Gap of a deformed AKLT model on a decorated dice lattice

Put a spin 3/2 on each vertex of degree 3 and a spin 3 on each vertex of degree 6 of the dice lattice (the hubs), and 2 spins 1 along each edge. Ω is the valence-bond state with one spin-½ singlet on each bond, and with its amplitudes multiplied by √6/3 for each spin 1 in the state Sᶻ = 0. H sums, over neighbouring pairs, the projector on their states that never occur in Ω, which is its unique ground state. Bound the gap Δ on all large tori.

All bounds and ranges are rounded outwards (lower limits down, upper ones up).

A star is a hub with ℓ sites on each leg. Its zero-energy states are labelled by a free spin ½ at the end of each leg. Their Gram matrix is the hub's symmetrizer, with each site multiplying its leg's σᶻ by −1/2 and σˣ, σʸ by −1/4. Normalized to mean 1, it has the eigenvalues
degree 3, ℓ = 1: 7/8 (×4), 1 (×2), 5/4 (×2)
degree 3, ℓ = 2: 125/128 (×4), 63/64 (×2), 17/16 (×2)
degree 6, ℓ = 1: 1215/1792 (×5), 6681/8960 (×9), 3699/4480 (×18), 5813/4480 (×10), 1455/896 (×2), 1093/448 (×2), and others in between
degree 6, ℓ = 2: 0.9322 (×5), 0.9373 (×9), 0.9474 (×5), 1.097 (×10), 1.114 (×2), 1.324 (×2), and others in between

Neighbouring stars share 2ℓ − 2 sites. Let δ be the cosine of the least nonzero angle between their zero-energy spaces, which such Gram matrices determine. The projectors P on the stars' excited states obey {P,P′} ≥ −δ(tP + P′/t) for any t > 0, and other pairs commute. So ΣP has a gap of at least 1 − (3√2)δ:
ℓ | shared sites b | (1/2)ᵇ, for comparison | δ ≤ | 1 − (3√2)δ ≥ | seconds
2 | 2 | 0.250 | 0.25 | −0.061 | 0.5

Upper bound. Act on Ω with Σ(−1)ⁱuᵢOᵢ over the spins 1 of one edge, which by symmetry gives a state orthogonal to it. On that edge and its two hubs, Ω is an unknown mixture within 18 zero-energy states, so the trial energy lies between the extreme eigenvalues of a problem of that size:
O | u | trial energy
Sᶻ | 1, 1 | 0.213 to 0.46
Sᶻ | 4, 5 | 0.21 to 0.455
S⁺ | 1, 1 | 0.412 to 0.749
S⁺ | 3, 5 | 0.417 to 0.749

So Δ ≤ 0.455, and these stars overlap too little to prove a gap.